Exactly solvable pieces for the SU(4) Heisenberg model on a bond-depleted face-centred cubic lattice, J = (1, 1/2, 1/4)

SU(4) spins, each with four colours, sit on an infinite face-centred cubic lattice with 3/8 of its bonds removed. Its 3D cell has four sites (A, B1, B2, C), and C(0,−1,0) is C shifted by (0,−1,0) cells. Each cell's 15 bonds form three symmetry classes:
class 1, J₁ = 1: B1–C, B1–C(0,−1,0), B1–C(1,−1,0), B2–C, B2–C(−1,0,0), B2–C(0,−1,0) (making sheets)
class 2, J₂ = 1/2: A–B1, A–B1(−1,0,0), A–B1(−1,1,0), A–B2(0,0,−1), A–B2(−1,0,−1), A–B2(0,−1,−1) (making sheets)
class 3, J₃ = 1/4: A–A(1,0,0), A–A(0,1,0), A–A(1,−1,0) (making sheets)
H = Σ J Pᵢⱼ counts each bond once, and Pᵢⱼ swaps two sites' colours. Bound the ground-state energy per site, e.

Decimal bounds are rounded outwards (lower ones down, upper ones up). Gaps and percentages come from the printed numbers.

Let pₖ be the mean of ⟨P⟩ over class k. The classes have 3/2, 3/2 and 3/4 bonds per site, so e = (3/2)p₁ + (3/4)p₂ + (3/16)p₃. An operator inequality on a small piece, averaged over its symmetry copies, constrains p₁, p₂ and p₃ in any state. Minimizing e under such constraints gives a lower bound. A piece's sites are numbered as listed. The sum C of all swaps within a set equals Σ (column − row) over the boxes of its Young diagram, which has at most four rows, and subsets' diagrams combine by the Littlewood–Richardson rule. Diagrams are given by row lengths, in the order of the C terms.

Single bonds allow −1 ≤ p₁, p₂, p₃ ≤ 1, so e ≥ −39/16, with the optimum p = (−1, −1, −1).

Stars.
(a) On the six-arm star {B1, A, C, A(1,0,0), C(0,−1,0), A(1,−1,0), C(1,−1,0)}, P₁₂+P₁₃+P₁₄+P₁₅+P₁₆+P₁₇ = C(1…7) − C(2…7) has minimum −3, at [2³,1] [2³] (C = −6, −3), [3,2,1,1] [3,2,1] (C = −3, 0) and [4,1³] [4,1,1] (C = 0, 3), and next −2. Its bonds 1–3, 1–5, 1–7 (class 1) and 1–2, 1–4, 1–6 (class 2) give 3p₁ + 3p₂ ≥ −3, which the last optimum's −6 violates.
(b) The six-arm star {C, B1, B2, B1(0,1,0), B2(1,0,0), B2(0,1,0), B1(−1,1,0)} has the levels of (a). Its six bonds of class 1 give 6p₁ ≥ −3, which the last optimum's −6 violates.
(c) On the twelve-arm star {A, B1, A(1,0,0), A(−1,0,0), A(0,1,0), A(0,−1,0), B1(−1,0,0), B2(0,0,−1), A(1,−1,0), A(−1,1,0), B1(−1,1,0), B2(−1,0,−1), B2(0,−1,−1)}, P₁₂+P₁₃+P₁₄+P₁₅+P₁₆+P₁₇+P₁₈+P₁₉+P₁,₁₀+P₁,₁₁+P₁,₁₂+P₁,₁₃ = C(1…13) − C(2…13) has minimum −3, at [4³,1] [4³] (C = 3, 6), [5,4,3,1] [5,4,3] (C = 6, 9), [5,5,2,1] [5,5,2] (C = 9, 12) and others, and next −2. Its six class-2 and six class-3 bonds give 6p₂ + 6p₃ ≥ −3, which the last optimum's −12 violates.
By (a), (b) and (c), e = (3/16)(3p₁ + 3p₂) + (5/32)(6p₁) + (1/32)(6p₂ + 6p₃) ≥ −9/16 − 15/32 − 3/32 = −9/8, now at p = (−1/2, −1/2, 0).

Simplices gain nothing, as p = (−1/2, −1/2, 0) still satisfies all 3 inequalities kept for these pieces, which aren't listed here.

Complete multipartite pieces.
(d) On the complete bipartite graph of 2 + 3 sites {A, A(1,0,0), B1, A(0,1,0), B2(0,0,−1)}, P₁₃+P₁₄+P₁₅+P₂₃+P₂₄+P₂₅ = C(1…5) − C(3…5) − C(1,2) has minimum −4, at [2,1³] [2,1] [1,1] (C = −5, 0, −1), and next −3, for example at [2,1³] [1³] [2] (C = −5, −3, 1). Its bonds 1–3, 1–5, 2–3, 2–5 (class 2) and 1–4, 2–4 (class 3) give 4p₂ + 2p₃ ≥ −4, which the last optimum's −2 satisfies.
They gain nothing, as p = (−1/2, −1/2, 0) still satisfies all 7 inequalities kept for these pieces. The others aren't listed here.

Pieces with weighted inner bonds gain nothing, as p = (−1/2, −1/2, 0) still satisfies all 61 inequalities kept for these pieces, which aren't listed here.

Trial states give upper bounds.
A group of n sites, antisymmetrized in n colours, has P = −1 inside. Between groups of n and m sites with s colours in common, ⟨P⟩ = s/(nm).
Colour {A, B2(0,−1,−1)} with 1,2, {B1, A(1,−1,0)} with 3,4, {C, B2(0,1,0)} with 3,4 and {B1(0,0,1), C(0,0,1)} with 1,2, and repeat by (1,0,0), (1,−2,0) and (0,1,1). Then p₁ = (2 × (−1) + 8 × 0 + 2 × 1/2)/12 = −1/12, p₂ = (2 × (−1) + 8 × 0 + 2 × 1/2)/12 = −1/12 and p₃ = (4 × 0 + 2 × 1/2)/6 = 1/6, so e ≤ −5/32 = −0.15625.
Colour {A, A(−1,1,0), B1(−1,1,0), B2(−1,0,−1)} with 1,2,3,4 and {B1, B2, C, C(0,−1,0)} with 1,2,3,4, and repeat by (1,0,0), (1,−2,0) and (0,1,1). Then p₁ = (4 × (−1) + 8 × 1/4)/12 = −1/6, p₂ = (4 × (−1) + 8 × 1/4)/12 = −1/6 and p₃ = (−1 + 5 × 1/4)/6 = 1/24, so e ≤ −47/128 < −0.3671.
Random colours have e = 39/64, and the second state gains 125/128 on that.

Each row keeps the pieces above it, except in the last column. Gaps run from the exact fractions above to the −47/128 of the second state, relative to that gain.
pieces added | inequalities kept for these pieces (the strongest for each left side) | e ≥ | gap | e ≥ from these and single bonds
single bonds | 6 | −2.4375 | 212% | −2.4375
stars | 13 | −1.1250 | 78% | −1.1250
simplices | 3 | −1.1250 | 78% | −2.4375
complete multipartite pieces | 7 | −1.1250 | 78% | −2.2500
pieces with weighted inner bonds | 61 | −1.1250 | 78% | −2.1287
The last column also rests on:
  9p₂ − 3p₃ ≥ −6, from weights 3 (1–2, 1–3, 1–4) and −1 (2–3, 2–4, 3–4) on the tetrahedron {B1, A, A(1,0,0), A(1,−1,0)}
  8p₂ + 3p₃ ≥ −7, from weights 2 (1–3, 1–4, 1–5, 2–3, 2–4, 2–5) and −1 (1–2) on the 5-site piece {A, A(1,0,0), B1, A(0,1,0), B2(0,0,−1)}
  for complete multipartite pieces, e = (3/2)p₁ + (3/8)p₂ + (3/32)(4p₂ + 2p₃) ≥ −3/2 − 3/8 − 3/8 = −9/4
  for pieces with weighted inner bonds, e = (3/2)p₁ + (1/68)(9p₂ − 3p₃) + (21/272)(8p₂ + 3p₃) ≥ −3/2 − 3/34 − 147/272 = −579/272
Of the inequalities kept in all rows together, 78 aren't printed above, as no bound in the table needs them.

So −1.1250 ≤ e ≤ −0.3671. The second state leaves slack 2 in (a), 2 in (b) and 9/4 in (c). Multiplied by 3/16, 5/32 and 1/32, that is 49.5%, 41.2% and 9.3% of the gap of 97/128. With e ≤ −47/128, single bonds and the lettered inequalities force −0.500 ≤ p₁ ≤ 0.193; p₂ ≤ 0.761.

With unweighted pieces alone, the bound depends on the number of colours as follows:
colours | inequalities that decide | e ≥
2 | 3p₁ + 3p₂ ≥ −1 (six-arm star); 6p₁ ≥ −1 (six-arm star); 2p₂ + p₃ ≥ 0 (triangle) | −5/16
3 | 3p₁ + 3p₂ ≥ −2 (six-arm star); 6p₁ ≥ −2 (six-arm star); 6p₂ + 6p₃ ≥ −2 (twelve-arm star) | −3/4
4 | 3p₁ + 3p₂ ≥ −3 (six-arm star); 6p₁ ≥ −3 (six-arm star); 6p₂ + 6p₃ ≥ −3 (twelve-arm star) | −9/8
5 | 3p₁ + 3p₂ ≥ −4 (six-arm star); 6p₁ ≥ −4 (six-arm star); 6p₂ + 6p₃ ≥ −4 (twelve-arm star) | −3/2
6 | 3p₁ + 3p₂ ≥ −5 (six-arm star); 6p₁ ≥ −5 (six-arm star); 6p₂ + 6p₃ ≥ −5 (twelve-arm star) | −15/8
8 | p₁ ≥ −1 (bond); p₂ ≥ −1 (bond); 6p₂ + 6p₃ ≥ −7 (twelve-arm star) | −73/32